Rydberg blockade on a 27-site patch of the triangular lattice, at detuning Δ = 0.5

27 atoms sit on a triangular grid of spacing 1 (dots are empty):
   .   1   2   3   4   .   .   .
 .   5   6   7   8   9   .   .
   .  10  11  12  13  14  15  16
 .   .  17  18  19   .   .  20
  21  22   .  23  24   .   .   .
25  26   .   .   .  27   .   .
A radius of 1.9 blockades 87 pairs. No such pair may be doubly excited. In units of half the Rabi frequency, H = −Σ σˣᵢ − Δk on the allowed configurations, where k counts excited atoms and Δ = 0.5. Bound the lowest energy E₀.

Bounds, including those on Hψ/ψ, ⟨k⟩ and the cliques' levels, are rounded outwards (lower ones down, upper ones up). Widths come from the printed bounds.

Keeping the blockade only inside the cliques {1,5,10}, {2,6,7,11}, {3,4,9}, {8,13,14,19}, {12,17,18,23}, {15,16,20}, {21,22,25,26}, {24,27} enlarges the space, which can only lower the energy. Each clique is then a superatom whose drive grows as √size, with lowest level −(0.5 + √(0.25 + 4×4))/2 > −2.266, −(0.5 + √(0.25 + 4×3))/2 = −2 and −(0.5 + √(0.25 + 4×2))/2 > −1.687, so E₀ ≥ −4×2.266 − 3×2 − 1.687 = −16.751.

Off-diagonal elements are ≤ 0, so E₀ ≥ min Hψ/ψ for any ψ > 0 (Barta). The N(k) configurations with k excitations leave at most F(k) atoms free to be excited. Take ψ = 0.61ᵏ. Then Hψ/ψ (last column) is lowest for an excited set that leaves the most free:
k | N | such a set | its free atoms | F | −k/0.61 − 0.5k − 0.61F ≥
0 | 1 | {} | {1…27} | 27 | −16.47
1 | 27 | {16} | {1…14,17,18,19,21…27} | 24 | −16.78
2 | 264 | {16,27} | {1…14,17,18,19,21,22,25,26} | 21 | −17.09
3 | 1220 | {16,25,27} | {1…14,17,18,19} | 17 | −16.79
4 | 2837 | {4,14,16,27} | {1,2,5,6,10,11,12,17,18,21,22,25,26} | 13 | −16.49
5 | 3193 | {4,14,16,25,27} | {1,2,5,6,10,11,12,17,18} | 9 | −16.19
6 | 1523 | {2,4,10,12,14,16} | {21,24,25,26,27} | 5 | −15.89
7 | 267 | {2,4,10,12,14,16,24} | {21,25,26} | 3 | −16.81
8 | 10 | {2,4,10,12,14,16,21,24} | {} | 0 | −17.12
So this ψ gives E₀ ≥ −17.12. From above, ψ = 0.55ᵏ weights the rows by N×0.3025ᵏ ≈ 1, 8.17, 24.2, 33.8, 23.8, 8.09, 1.17, 0.0619, 0.000701. The unrounded weights give ⟨k⟩ ≥ 3.001, so E₀ ≤ −(0.5 + 2/0.55)⟨k⟩ ≤ −12.41.

Now let ψ be any function of k. Barta gives E₀ ≥ −16.46 if every ratio r(k) = ψ(k+1)/ψ(k) has F(k)r(k) ≤ 16.46 − 0.5k − k/r(k−1). Rounding each down:
  r(0) = 16.46/27 → 0.609
  r(1) = (16.46 − 0.5 − 1/0.609)/24 → 0.596
  r(2) = (16.46 − 1 − 2/0.596)/21 → 0.576
  r(3) = (16.46 − 1.5 − 3/0.576)/17 → 0.573
  r(4) = (16.46 − 2 − 4/0.573)/13 → 0.575
  r(5) = (16.46 − 2.5 − 5/0.575)/9 → 0.584
  r(6) = (16.46 − 3 − 6/0.584)/5 → 0.637
  r(7) = (16.46 − 3.5 − 7/0.637)/3 → 0.656
and finally 16.46 − 4 − 8/0.656 ≈ 0.26 ≥ 0. This is a tridiagonal eigenproblem with squared off-diagonals (k+1)F(k) = 27, 48, 63, 68, 65, 54, 35, 24. Rayleigh's upper bound replaces F(k) by its mean (k+1)N(k+1)/N(k), giving 27, 2²×264/27 ≈ 39.1, 3²×1220/264 ≈ 41.6, 4²×2837/1220 ≈ 37.2, 5²×3193/2837 ≈ 28.1, 6²×1523/3193 ≈ 17.2, 7²×267/1523 ≈ 8.59, 8²×10/267 ≈ 2.40.

Barta's and Rayleigh's bounds, each optimized separately, with parameters counted after symmetry and widths relative to the 8.9125 that driving provably gains below −4:
  ψ(k), from the two tridiagonal eigenvalues (8 parameters): [−16.4519, −12.4577], 45%
  a factor per excited atom (26 parameters, 0.2 s): [−16.1305, −12.8038], 37%
  × a function of k (33 parameters, 0.3 s): [−14.9806, −12.8192], 24%
  × a factor per free atom (56 parameters, 2 s): [−13.4469, −12.9001], 6.1%
  eigenvector (all 9342 configurations): [−12.9126, −12.9125]

Elsewhere ψ(k) gives [−5.80, −5.08] at Δ = −4, [−14.49, −11.03] at Δ = 0, [−23.87, −18.53] at Δ = 2 and [−161.19, −160.12] at Δ = 20. For large Δ the ends approach −8Δ − 24/Δ and −8Δ − 2.40/Δ.